Bounds on the magnetization curve of the spin-1/2 Heisenberg antiferromagnet on a six-coordinated tetragonal net, J = (1, 1/4)

Spins 1/2 sit on an infinite six-coordinated tetragonal net. Its 3D cell has eight sites (A1 to A8), and A7(0,−1,−1) is A7 shifted by (0,−1,−1) cells. Each cell's 24 bonds form two symmetry classes:
class 1, J₁ = 1: A1–A5, A1–A7(0,−1,−1), A2–A3, A2–A8(−1,0,1), A3–A6(−1,0,2), A4–A5(0,1,0), A4–A7, A6–A8 (making chains)
class 2, J₂ = 1/4: A1–A2, A1–A2(0,0,−1), A1–A6, A1–A6(0,0,1), A2–A4, A2–A4(0,0,1), A3–A5, A3–A5(0,0,1), A3–A7(−1,−1,0), A3–A7(−1,−1,1), A4–A6, A4–A6(0,0,1), A5–A8(−1,−1,0), A5–A8(−1,−1,1), A7–A8, A7–A8(0,0,1) (making one-dimensional strands)
H = Σ J Sᵢ·Sⱼ − h Σ Sᶻᵢ counts each bond once, with ħ = 1. Bound the ground-state energy per site e at every h ≥ 0, and the field h* at which all spins become polarized.

Decimal bounds and ranges are rounded outwards (lower ends down, upper ends up). Gaps come from the rounded bounds.

Let c₁, c₂ be the mean of ⟨S·S⟩ over each class, and m that of ⟨Sᶻ⟩. Then e = c₁ + (1/2)c₂ − hm. A piece with total spin T has Tᶻ ≤ T, so any rising line under its levels, plotted against T, is an operator inequality in Tᶻ. Averaged over the piece's symmetry copies, it holds for these means in any state. S₁, S₂, … are a piece's spins as listed, and a sum of spins shares its letter with its quantum number.

The bond A1–A5 has levels −3/4, 1/4 at T = 0, 1, so c₁ ≥ max[−3/4, 2m − 3/4].
The bond A1–A2 likewise gives c₂ ≥ max[−3/4, 2m − 3/4].
(a) On the three-arm star {A1, A2, A5, A7(0,−1,−1)}, K = S₂+S₃+S₄ and T = S₁+K give S₁·K = (1/2)T(T+1) − (1/2)K(K+1) − 3/8. Its lowest level for each T is −3/4, −5/4, 3/4 at T = 0, 1, 2, and Tᶻ averages to 4m. So
  2c₁ + c₂ ≥ max[−5/4, 8m − 13/4].
(b) On the square {A1, A3, A2, A5} (opposite corners first), K = S₁+S₂, L = S₃+S₄ and T = K+L give K·L = (1/2)T(T+1) − (1/2)L(L+1) − (1/2)K(K+1). Its lowest level for each T is −2, −1, 1 at T = 0, 1, 2, and Tᶻ averages to 4m. So
  2c₁ + 2c₂ ≥ max[−2, 4m − 2, 8m − 3].

Minimizing e under these, with c₁ ≤ 1/4, c₂ ≤ 1/4 and |m| ≤ 1/2, gives a broken line:
h | optimal c₁, c₂ | optimal m | e ≥
0 to 2 | −1/2, −1/4 | 1/8 | −5/8 − (1/8)h
2 to 3 | −1/4, −1/4 | 1/4 | −3/8 − (1/4)h
above 3 | 1/4, 1/4 | 1/2 | 3/8 − (1/2)h
As e is concave in h, and its slope is at least −1/2, only the corners need proof, each by a positive combination of the inequalities:
  h = 0: e = (1/2)(2c₁ + c₂) ≥ −5/8
  h = 2: e = (1/2)(c₁ − 2m) + (1/2)(c₁ + c₂ − 2m) ≥ −3/8 − 1/2 = −7/8
  h = 3: e = (c₁ − 2m) + (1/2)(c₂ − 2m) ≥ −3/4 − 3/8 = −9/8

Trial states give upper bounds. In the cone state the spins have azimuth 0° at A1, 180° at A2, 0° at A3, 0° at A4, 180° at A5, 180° at A6, 180° at A7, 0° at A8 in every cell, and one polar angle θ. So e ≤ −(3/8) sin²θ + (3/8) cos²θ − (1/2)h cos θ, which is least at cos θ = (1/3)h, up to 1.
State 1 has A1, A3, A4 and A8 down and the rest up: c₁ = −1/4, c₂ = −1/4 and m = 0, so e ≤ −3/8.
State 2 has all spins up: c₁ = 1/4, c₂ = 1/4 and m = 1/2, so e ≤ 3/8 − (1/2)h.

The pieces are added one at a time below. Gaps are relative to 0.375, the size of the trial energy at h = 0. The last column is what the inequalities allow once e is at most the trial energy, before that is rounded.
h | e ≥ from bonds | with (a) | with (b) | e ≤ | gap | m over its saturated value
0 | −1.125 | −0.625 | −0.625 | −0.375 (state 1) | 67% | ≤ 0.50
0.5 | −1.125 | −0.709 | −0.688 | −0.395 (cone) | 78% | ≤ 0.59
1 | −1.125 | −0.792 | −0.750 | −0.458 (cone) | 78% | ≤ 0.67
1.5 | −1.125 | −0.875 | −0.813 | −0.562 (cone) | 67% | ≤ 0.75
2 | −1.125 | −0.959 | −0.875 | −0.708 (cone) | 45% | 0.08 to 0.84
2.5 | −1.125 | −1.042 | −1.000 | −0.895 (cone) | 28% | 0.21 to 0.92

Above h = 3 the lower bound equals the polarized state's energy, so h* ≤ 3. The cone is lower than that state up to h = 3. So h* = 3 exactly.